Sum-rule bounds on the polarizability of HNS

HNS lies in the yz plane, with z pointing from N to S and H on the +y side. It has N–H = 1.04 Å, N–S = 1.58 Å and ∠HNS = 109°. Ĥ is the Coulomb Hamiltonian of 8 electrons (16 more are frozen) in 8 orbitals: 8a′² 9a′² 2a″² 10a′² of Hartree–Fock (RHF) in aug-cc-pVDZ, and the 4 virtual combinations spanning their coupled response to an electric field along z. Its rounded integrals define a finite-basis problem, not the continuum one. Energies are in Eh, with totals counted from E(RHF) = −452.492 Eh. The Fock levels are 8a′ −0.638 (49% on N), 9a′ −0.539 (61% on N), 2a″ −0.473, 10a′ −0.355 (80% on S), v₁ 0.009 (53% on S), v₂ 0.204, v₃ 0.263 and v₄ 0.430. Percentages are uncertified weights of orbitals on atoms and, below, of vectors in excitations i → a of the RHF determinant (only the largest are listed).

ψ is the lowest of 924 ¹A′ states (in Cs). An excited state n, at ω above it, has strength s = |⟨n|Z|ψ⟩|², where Z sums the electrons' coordinates. Bound α_zz = 2Σs/ω in atomic units, from the sums m_k = Σsωᵏ, which are expectation values in ψ, and a sharp floor under ω. Bounds are rounded outwards. Widths are taken from the printed bounds; other table entries, intermediate steps and diagnostics use unrounded values.

Z takes ψ into 923 excited ¹A′ states, as 33% 2a″ → v₁, 23% 10a′ → v₃ and 23% 9a′ → v₂. The lowest (79% 10a′² → v₁²) has ω ≥ Δ = 0.148. Both ψ and Δ come from an untimed diagonalization, and are then verified. The sums are m₀ = 7.13608, m₁ = 3.25320, m₂ = 1.58660 and m₃ = 0.846363. Putting every ω at Δ gives Unsöld's α_zz ≤ 2m₀/Δ = 14.272/0.148 ≈ 96.5. The mean is a₁ = m₁/m₀ = 0.45588, so by convexity α_zz ≥ 14.272/0.45588 ≈ 31.3. With the variance b₁² = m₂/m₀ − a₁² ≈ 0.01451, the worst case is a 2×2 matrix with elements a₁, b₁ and a* that has one level at Δ. That needs a* = 0.148 + 0.01451/(0.45588 − 0.148) ≈ 0.1951, so α_zz ≤ 14.272/(0.45588 − 0.01451/0.1951) ≈ 37.5. From m₃ the true element is a₂ ≈ 0.7328, and 14.272/(0.45588 − 0.01451/0.7328) ≈ 32.7 is a lower bound again. In general the sums through m_2k fix k Lanczos steps, and α_zz = 2m₀/(a₁ − b₁²/(a₂ − b₂²/…)). As the derivatives of 1/ω alternate in sign, this is too low when cut off after a_k (Gauss), and too high when closed by the a* that puts a pole at Δ (Radau):
k | a_k | b_k | a* | α_zz ≥ | ≤ | width/middle
1 | 0.4559 | 0.1204 | 0.1951 | 31.3 | 37.5 | 18%
2 | 0.7328 | 0.4340 | 0.4983 | 32.7 | 34.4 | 5.1%
3 | 1.232 | 0.4615 | 0.4384 | 33.12 | 33.53 | 1.2%
4 | 1.886 | 0.8098 | 0.6008 | 33.17 | 33.28 | 0.33%
5 | 2.003 | 1.013 | 0.8796 | 33.190 | 33.225 | 0.11%
6 | 2.007 | 1.061 | 1.147 | 33.196 | 33.212 | 0.048%
7 | 2.558 | 1.031 | 0.9009 | 33.1991 | 33.2052 | 0.018%

The 7 steps take 6 ms. At k = 2, Gauss puts the rounded strengths 6.260 at 0.411 and 0.876 at 0.778, and Radau 0.406 at 0.148, 6.563 at 0.459 and 0.167 at 1.080. The uncertified spectrum's main lines are 1.24 at 0.314 (77% 2a″ → v₁), 1.70 at 0.378 (87% 10a′ → v₃) and 2.23 at 0.565 (62% 8a′ → v₂). Radau's pole at Δ gives 16% of its bound, but the real level only 0.085% of α_zz. The upper side has 72% of the unrounded slack. The oscillator strengths sum to 2m₁ = 6.51, against 8 active electrons.

For comparison, coupled Hartree–Fock with all electrons and all of aug-cc-pVDZ gives α_zz = 39.4 (uncertified). At a frequency ν < 0.148, 2/ω becomes 1/(ω − ν) + 1/(ω + ν). At k = 7, the ν² coefficient of α_zz lies in [210.0, 212.0], and α_zz(ν) in:
ν | k = 1 | k = 2 | k = 7
0.044 | [31.6, 38.9] | [33.0, 35.2] | [33.611, 33.623]
0.089 | [32.5, 45.5] | [34.2, 38.7] | [34.968, 35.010]
0.13 | [34.0, 82.5] | [36.1, 55.5] | [37.27, 37.61]

Changing ∠HNS from 109°, with new orbitals:
∠HNS | Δ | m₀ | a₁ | b₁ | α_zz at k = 1 | at k = 7
90° | 0.168 | 6.988 | 0.4617 | 0.115 | [30.2, 35.0] | [31.8751, 31.8809]
120° | 0.131 | 7.256 | 0.4523 | 0.124 | [32.0, 39.6] | [34.1743, 34.1808]
140° | 0.093 | 7.449 | 0.4465 | 0.130 | [33.3, 45.7] | [35.9110, 35.9202]
160° | 0.061 | 7.520 | 0.4462 | 0.133 | [33.7, 53.5] | [36.577, 36.601]

So α_zz rises at each step from 90° to 160°.